Proving Temple's hypothesis for ¹Σg⁺, ³Σu⁺ and ¹Σu⁺ in Li₂H₂⁶⁺ (line, R = 0.8 bohr)

Two electrons move in the continuum around fixed nuclei: H(1), Li(1), Li(2) and H(2) lie on a line in that order, with spacing R, where R = 0.8. In atomic units Ĥ = h₁ + h₂ + 1/r₁₂, with h = −∇²/2 − 1/r_H(1) − 3/r_Li(1) − 3/r_Li(2) − 1/r_H(2). Energies omit the nuclear repulsion, 2·3/0.8 + 9/0.8 + 2·3/1.6 + 1/2.4 ≈ 22.917. The point group is D∞h, of whose rotations about the z axis only multiples of 45° are used to sort the states. In each of the sectors ¹Σg⁺ (totally symmetric), ³Σu⁺ (transforming like z) and ¹Σu⁺, the levels are E₀ ≤ E₁ ≤ …, with each multiplet counted once. How much repulsion must a bound on E₁ keep for Temple's inequality to bound E₀?

Bounds are rounded outwards (lower ones and ρ down, upper ones up). Gaps and widths come from the printed numbers, and the gaps are rounded up.

For a normalized ψ of K symmetrized correlated Gaussians, λ = ⟨Ĥ⟩ is an upper bound and r = (Ĥ − λ)ψ is the residual. If λ < ρ ≤ E₁, then (Ĥ − E₀)(Ĥ − ρ) ≥ 0, which gives Temple's E₀ ≥ λ − ‖r‖²/(ρ − λ). Even with half its kinetic energy, h is certified to stay above −15.9. So with T the electrons' kinetic energy and any s > 0, Ĥ + c ≥ (T + s)/2 for c = 31.8 + s/2. Dividing the product by Ĥ + c discounts the residual's short wavelengths, and gives the weighted bound E₀ ≥ λ − μ(ρ + c)/(ρ − λ) for a certified μ ≥ 2⟨r|(T + s)⁻¹|r⟩. Both norms are rounded up far enough to cover the rounding of λ.

The states of h below −1.58 are counted by the eigenvalues above 1 of its Birman–Schwinger kernel. Expanding that in 2024 Sturmians, with a bound on the rest, shows that eigenvalue number 30 is at most 0.971, so there are only 29: 5×σg + 4×σu + 4×πu + 2×πg + 2×δg + δu + φu. Gaussian orbitals |i⟩ approximate those, and 2×σg + σu + πg + πu more, marked °, allow for correlation. Bounds on their residuals prove h ≥ Σ eᵢ|i⟩⟨i| − 1.58(1 − P), where P projects on all 36. These are the main ones used below, with their radius about the centre of charge, their mean inverse distance from each kind of centre (which shows where they sit) and their e:

orbital | √⟨r²⟩ | ⟨1/r_H(1)⟩ | ⟨1/r_Li(1)⟩ | e
1σg | 0.574 | 0.90 | 2.33 | −10.897
1σu | 0.762 | 1.03 | 2.16 | −8.218
2σg | 1.37 | 1.10 | 1.01 | −4.827
2σu | 1.6 | 0.96 | 1.01 | −3.917
3σg | 1.4 | 0.75 | 0.92 | −3.843
3σu | 2.3 | 0.68 | 0.56 | −2.290
4σu | 2.9 | 0.47 | 0.52 | −2.046
5σu° | 1.8 | 1.04 | 1.76 | −0.824

Without repulsion a configuration has its bare energy, the sum of its e. A state with an electron outside P is only known to lie above −10.897 − 1.58 = −12.477, a ceiling on every bound from these orbitals. Bazley's projection restores part of the repulsion: by Cauchy–Schwarz, 1/r₁₂ is at least the operator that is (Q r₁₂ Q)⁻¹ on a set Q of configurations and 0 elsewhere, so that replacement lowers every level. A bound is set either by an eigenvalue of the matrix inside Q or by something left outside. Q starts from the lowest two configurations. Each later step adds the lowest one outside if that holds the bound down, and otherwise the one that gains most at that step. The first few give a certificate: with their bare energies D on a diagonal and a rounded matrix M ≥ Q r₁₂ Q, completing squares in D + M⁻¹ − x leaves as many negative ones as there are eigenvalues below x. That is done with the exact M⁻¹ and shown rounded, without terms under 0.0005, and rounding M and x can leave it a little below the table's row for the same configurations. The conclusions use each table's last row, and not these short certificates. Each table also shows how far below λ the two bounds on E₀ fall with that ρ, rounded up.

¹Σg⁺ has 7·8/2 (σg⊗σg) + 5·6/2 (σu⊗σu) + 5·6/2 (πu⊗πu) + 3·4/2 (πg⊗πg) + 2·3/2 (δg⊗δg) + 1·2/2 (δu⊗δu) + 1·2/2 (φu⊗φu) = 69 configurations. With K = 256 (73 s), λ = −20.11040417, ‖r‖² = 0.355, s = 5, c = 34.3 and μ = 1.15×10⁻⁶.

added to Q | its bare energy | ρ set by | ρ | ρ − λ | Temple gap | weighted gap
nothing |  | (1σu)² | −16.436 | 3.67440417 | 0.0967 | 0.00000560
(1σg)² | −10.897 − 10.897 = −21.794 | (1σu)² | −16.436 | 3.67440417 | 0.0967 | 0.00000560
(1σu)² | −8.218 − 8.218 = −16.436 | 1σg 2σg | −15.724 | 4.38640417 | 0.0810 | 0.00000488
1σg 2σg | −10.897 − 4.827 = −15.724 | Q's matrix | −15.334 | 4.77640417 | 0.0744 | 0.00000457
1σu 2σu | −8.218 − 3.917 = −12.135 | Q's matrix | −15.280 | 4.83040417 | 0.0735 | 0.00000453
1σu 5σu° | −8.218 − 0.824 = −9.042 | Q's matrix | −15.268 | 4.84240417 | 0.0734 | 0.00000452
1σu 4σu | −8.218 − 2.046 = −10.264 | Q's matrix | −15.253 | 4.85740417 | 0.0731 | 0.00000451
all 69 |  | Q's matrix | −15.154 | 4.95640417 | 0.0717 | 0.00000445

Dropping the repulsion already gives ρ > λ. For the first three, with x = −15.335:

rows of M | rows of M⁻¹, to four decimals | diagonal of D + M⁻¹ − x
0.739  −0.196  −0.193 | 1.4689  0.2660  0.1729 | −4.9901
−0.196  0.962  0.185 | 0.2660  1.1157  −0.1144 | 0.0147
−0.193  0.185  1.355 | 0.1729  −0.1144  0.7783 | 0.3893

The quadratic form is about −4.990(v₁ − 0.053v₂ − 0.035v₃)² + 0.395(v₃ − 0.266v₂)² + 0.0009v₂². Outside Q nothing is below 1σg 3σg at −14.740, so E₁ ≥ −15.335, against the table's −15.334.

³Σu⁺ has 7·5 (σg⊗σu) + 5·3 (πu⊗πg) + 2·1 (δg⊗δu) = 52 configurations. With K = 256 (78 s), λ = −18.05531820, ‖r‖² = 0.349, s = 10, c = 36.8 and μ = 1.68×10⁻⁶.

added to Q | its bare energy | ρ set by | ρ | ρ − λ | Temple gap | weighted gap
nothing |  | 1σg 2σu | −14.814 | 3.24131820 | 0.108 | 0.00001140
1σg 1σu | −10.897 − 8.218 = −19.115 | 1σg 2σu | −14.814 | 3.24131820 | 0.108 | 0.00001140
1σg 2σu | −10.897 − 3.917 = −14.814 | Q's matrix | −14.172 | 3.88331820 | 0.0899 | 0.00000979
1σg 5σu° | −10.897 − 0.824 = −11.721 | Q's matrix | −14.157 | 3.89831820 | 0.0896 | 0.00000976
1σg 4σu | −10.897 − 2.046 = −12.943 | Q's matrix | −14.133 | 3.92231820 | 0.0890 | 0.00000971
1σu 2σg | −8.218 − 4.827 = −13.045 | Q's matrix | −14.125 | 3.93031820 | 0.0888 | 0.00000970
1σg 3σu | −10.897 − 2.290 = −13.187 | Q's matrix | −14.118 | 3.93731820 | 0.0887 | 0.00000968
all 52 |  | Q's matrix | −14.103 | 3.95231820 | 0.0884 | 0.00000965

Dropping the repulsion already gives ρ > λ. For the first three, with x = −14.158:

rows of M | rows of M⁻¹, to four decimals | diagonal of D + M⁻¹ − x
1.061  −0.185  −0.071 | 0.9681  0.1222  0.0643 | −3.9889
−0.185  1.598  −0.252 | 0.1222  0.6577  0.1127 | 0.0017
−0.071  −0.252  1.548 | 0.0643  0.1127  0.6673 | 3.1043

The quadratic form is about −3.989(v₁ − 0.031v₂ − 0.016v₃)² + 3.105(v₃ + 0.037v₂)² + 0.0012v₂². Outside Q nothing is below 1σg 3σu at −13.187, so E₁ ≥ −14.158, against the table's −14.157.

¹Σu⁺ has 7·5 (σg⊗σu) + 5·3 (πu⊗πg) + 2·1 (δg⊗δu) = 52 configurations. With K = 256 (73 s), λ = −17.2194385, ‖r‖² = 0.369, s = 10, c = 36.8 and μ = 2.73×10⁻⁶.

added to Q | its bare energy | ρ set by | ρ | ρ − λ | Temple gap | weighted gap
nothing |  | 1σg 2σu | −14.814 | 2.4054385 | 0.154 | 0.0000250
1σg 1σu | −10.897 − 8.218 = −19.115 | 1σg 2σu | −14.814 | 2.4054385 | 0.154 | 0.0000250
1σg 2σu | −10.897 − 3.917 = −14.814 | Q's matrix | −14.134 | 3.0854385 | 0.120 | 0.0000201
1σg 5σu° | −10.897 − 0.824 = −11.721 | Q's matrix | −14.111 | 3.1084385 | 0.119 | 0.0000200
1σg 4σu | −10.897 − 2.046 = −12.943 | Q's matrix | −14.078 | 3.1414385 | 0.118 | 0.0000198
1σu 2σg | −8.218 − 4.827 = −13.045 | Q's matrix | −14.056 | 3.1634385 | 0.117 | 0.0000197
1σg 3σu | −10.897 − 2.290 = −13.187 | Q's matrix | −14.045 | 3.1744385 | 0.117 | 0.0000196
all 52 |  | Q's matrix | −14.016 | 3.2034385 | 0.116 | 0.0000195

Dropping the repulsion already gives ρ > λ. For the first three, with x = −14.112:

rows of M | rows of M⁻¹, to four decimals | diagonal of D + M⁻¹ − x
0.670  −0.229  −0.083 | 1.5950  0.2527  0.1300 | −3.4080
−0.229  1.582  −0.265 | 0.2527  0.6910  0.1331 | −0.0110
−0.083  −0.265  1.533 | 0.1300  0.1331  0.6824 | 3.0734

The quadratic form is about −3.408(v₁ − 0.074v₂ − 0.038v₃)² + 3.078(v₃ + 0.046v₂)² + 0.0011v₂². Outside Q nothing is below 1σg 3σu at −13.187, so E₁ ≥ −14.112, against the table's −14.111.

Below, E₀ is enclosed by λ and the smallest gap. Separate Ritz calculations bound E₁ from above. The width of E₀'s enclosure is given relative to the ionization energy (the ion's ground energy, from a separate trial function, less this level's upper bound: −10.896 + 20.110 = 9.214 for ¹Σg⁺, −10.896 + 18.055 = 7.159 for ³Σu⁺, −10.896 + 17.219 = 6.323 for ¹Σu⁺).

sector | leading configurations of E₀ → E₁ (uncertified) | E₀ | width | E₁ | E₁ − E₀
¹Σg⁺ | (1σg)² (98%) → (1σu)² (88%) | [−20.11040862, −20.11040417] | 0.000048% | [−15.154, −15.033] | [4.956, 5.078]
³Σu⁺ | 1σg 1σu (over 99%) → 1σg 2σu (98%) | [−18.05532785, −18.05531820] | 0.00013% | [−14.103, −14.077] | [3.952, 3.979]
¹Σu⁺ | 1σg 1σu (97%) → 1σg 2σu (94%) | [−17.2194580, −17.2194385] | 0.00031% | [−14.016, −13.942] | [3.203, 3.278]

The second Ritz value of ψ's Gaussians, −14.064 in ³Σu⁺ and −13.938 in ¹Σu⁺, is above E₁ and would be a false ρ. The lowest triplet is ³Σu⁺, as the same methods give ³Πu ≥ −15.101, ³Σg⁺ ≥ −14.932, ³Πg ≥ −13.610 and at least −13.222 in every other sector.